Is there a gap in a four-state chain with the moves 02 ↔ 20 and 11 ↔ 30?

Each site of an infinite chain has the states |0⟩, |1⟩, |2⟩, |3⟩, and H = Σhᵢ, where hᵢ acts on 2 consecutive sites as 3P₁ + P₂ + (1/2)P₃, with orthogonal projectors on
P₁: 2|02⟩ − |20⟩
P₂: |11⟩ − |30⟩
P₃: the span of |03⟩, |13⟩, |23⟩
Bound Δ, the infimum of the positive spectrum over all finite defects and domain walls between zero-energy states.

All bounds are rounded outwards (lower ones down, upper ones up). The percentage width comes from the printed bounds.

The moves conserve the counts N(2) and N(1) + 2N(3). Up to period 3, the repeating patterns on which no term acts are 0, 2, 3, 01, 12, 001 and 122.

Upper bounds. H maps a finite defect in such patterns only to other shapes and positions of it, and any positive level among these is at least Δ (z is the Bloch phase per step, tried at ±1). A search of hundreds of defects for low levels gave these examples:
- …000 2 000… only hops, in steps of 1. On it 5H = 15 − 6z − 6z⁻¹. At z = 1 this is 3/5.
- …000 3 000… and …000 11 000… form a closed class, which stays in place. On it 2H = [[2,−1], [−1,1]]. Here the lowest level is (3 − √5)/4 ≤ 0.1910.
- …333 01 000…, …333 111 000… and …333 13 000… form a closed class, which stays in place. On it 2H = [[1,−1,0], [−1,2,−1], [0,−1,2]]. Here the lowest level is at most 0.0990312, a root of 8x³ − 20x² + 12x − 1.

On 3 sites, h₁+h₂ splits the strings on which it acts into connected classes:
002 020 200 (and 1 more with this spectrum): [[12,−6,0], [−6,15,−6], [0,−6,3]]/5, eigenvalues 0, 9/5, 21/5
003 (and 16 more with this spectrum): 1/2
011 030 (and 1 more with this spectrum): [[1,−1], [−1,2]]/2, characteristic polynomial 4x² − 6x + 1, eigenvalues (3 − √5)/4, (3 + √5)/4
021 201 (and 1 more with this spectrum): [[12,−6], [−6,3]]/5, eigenvalues 0, 3
023 203: [[29,−12], [−12,11]]/10, eigenvalues 1/2, 7/2
110 300 (and 1 more with this spectrum): [[1,−1], [−1,1]]/2, eigenvalues 0, 1
111 130 301: [[2,−1,−1], [−1,2,0], [−1,0,1]]/2, characteristic polynomial 8x³ − 20x² + 12x − 1, eigenvalues 0.0990, 0.777, 1.62
112 302 320: [[5,−5,0], [−5,29,−12], [0,−12,6]]/10, characteristic polynomial x(5x² − 20x + 9), eigenvalues 0, (10 − √55)/5, (10 + √55)/5
113 303: [[2,−1], [−1,2]]/2, eigenvalues 1/2, 3/2

Lower bounds. Let εₘ be the least nonzero level of m consecutive terms with open ends. Terms more than 1 apart commute, so their products are ≥ 0, and ‖h‖ ≤ 3. Squaring the block and adding its translates, as Knabe did, then gives Δ ≥ (mεₘ − 3)/(m − 1), which no length below makes positive. More flexibly, a semidefinite program makes Σᵢⱼhᵢhⱼ/(m − |i − j|) − γΣhᵢ/m + Y⊗1 − 1⊗Y ≥ 0 on the block, where Y acts on the excited states of m − 1 terms, within each class of strings that they connect. Over all translates Y cancels and only distant products are missing, so H² ≥ γH and Δ ≥ γ.
m | largest matrix | εₘ ≥ | in the class of | unknowns in Y | γ | seconds
2 | 3 | 0.0990 | 111 | 5 | fails (≈ −0.31) | 0.02
3 | 6 | 0.0990 | 1110 | 48 | 0.09840 | 0.2
4 | 10 | 0.0990 | 11100 | 301 | 0.0990311 | 1
5 | 20 | 0.0990 | 111000 | – | not run | 0.3

What mattered at m = 4. Each version of that inequality is limited by a worst block state (uncertified), whose products at distance 0, 1, … add up to about the best γ, in units of its energy. With Y = 0 it has 30, 35, 25, 10% of its energy on successive terms (averaged over degenerate states), whereas Y forces equal shares.
version | % of its energy in the leading parts of h | products by distance | γ
Y = 0 | P₂: 54, P₃: 46 | 0.769, −0.886, ≈0, ≈0 | none
no products beyond distance 1 | P₂: 70, P₁: 22, P₃: 8 | 1.3938, −1.3892 | 0.00452
full | P₃: 54, P₂: 46 | 0.7284, −0.6294, ≈0, ≈0 | 0.0990311

So 0.0990311 ≤ Δ ≤ 0.0990312, a width of under 0.001% of the upper bound.